Thermal magnetization of the spin-½ transverse-field Ising antiferromagnet on the sawtooth chain at T = 5

The infinite sawtooth chain has sites A and B in each cell (x). The bonds are A–A(1), A–B, A–B(−1) and their translates, where a bare letter means cell 0. Each site has Pauli matrices X, Y, Z, and H is the sum of XᵢXⱼ over bonds and −2 Zᵢ over sites. Bound ⟨Z₁⟩, where spin 1 is on A, in any equilibrium state at temperature T = 5 that has all of H's symmetries.

Bounds are rounded outwards (lower ones down, upper ones up), unless marked "about". Gaps come from the printed numbers.

In equilibrium no local operator a can lower the free energy, which gives the energy–entropy balance ⟨a†[H,a]⟩/T ≥ ⟨a†a⟩ ln(⟨a†a⟩/⟨aa†⟩). The right side is convex, and so at least its tangent (1 + t)⟨a†a⟩ − c⟨aa†⟩ whenever c ≥ eᵗ.

Number the nearby sites 2 = A(1), 3 = A(−1), 4 = B, 5 = B(−1), 6 = A(2), 7 = B(1). Then [H, X₁] = −4iY₁ and [H, Z₁] = −2iY₁X₂ − 2iY₁X₃ − 2iY₁X₄ − 2iY₁X₅, and so on. Symmetry, with complex conjugation, reduces the averages needed below to m₁ = ⟨Z₁⟩, m₂ = ⟨X₁X₂⟩ and m₃ = ⟨X₁X₄⟩. Each inequality is scaled to whole numbers.

For a lower bound:
a = X₂ + iY₂ has ⟨a†a⟩ = 2 − 2m₁, ⟨aa†⟩ = 2 + 2m₁ and ⟨a†[H,a]⟩ = −8 + 8m₁ − 4m₂ − 4m₃, and with t = −1/4, c = 11/14 gives −107 + 327m₁ − 56m₂ − 56m₃ ≥ 0.
The positive operator (1 + X₂X₄)(1 + X₁X₄) gives 1 + m₂ + 2m₃ ≥ 0.
Added with weights 1, 27, these make −80 + 327m₁ − 29m₂ − 2m₃ ≥ 0. As no m exceeds 1 in size, m₁ ≥ 49/327, about 0.150.

For an upper bound:
a = X₂ − iY₂ has ⟨a†a⟩ = 2 + 2m₁, ⟨aa†⟩ = 2 − 2m₁ and ⟨a†[H,a]⟩ = 8 + 8m₁ − 4m₂ − 4m₃, and with t = 1, c = 11/4 gives 31 − 79m₁ − 8m₂ − 8m₃ ≥ 0.
The positive operator (1 + X₂X₄)(1 + X₁X₄) gives 1 + m₂ + 2m₃ ≥ 0.
Added with weights 1, 4, these make 35 − 79m₁ − 4m₂ ≥ 0. As no m exceeds 1 in size, m₁ ≤ 39/79, about 0.494.

Imposing this for every a on k connected sites, at 12 equally spaced t up to ±1.375, with stationarity and positive density matrices on k + 1 sites, is a semidefinite program. Gaps are relative to a 14-site cluster's uncertified 0.37.
k | shapes of k sites | unknown averages | m₁ ≥ | m₁ ≤ | gap | time
1 | 2 | 8 | 0.171 | 0.527 | 96% | 0.4 s
2 | 2 | 39 | 0.287 | 0.416 | 35% | 0.3 s
3 | 4 | 183 | 0.323 | 0.400 | 21% | 5 s

At k = 3, the range is [−0.951, 0.956] without the balance inequalities, [0.323, 0.682] with only the negative t, [0.246, 0.400] with only the positive t, and [0.318, 0.408] with four t up to ±1.125. Leaving out stationarity gives [0.313, 0.403]. At other temperatures, with the t spaced to suit, it is [0.096, 0.103] at T = 20, [0.182, 0.207] at T = 10, [0.507, 0.673] at T = 5/2 and [0.691, 0.878] at T = 5/4.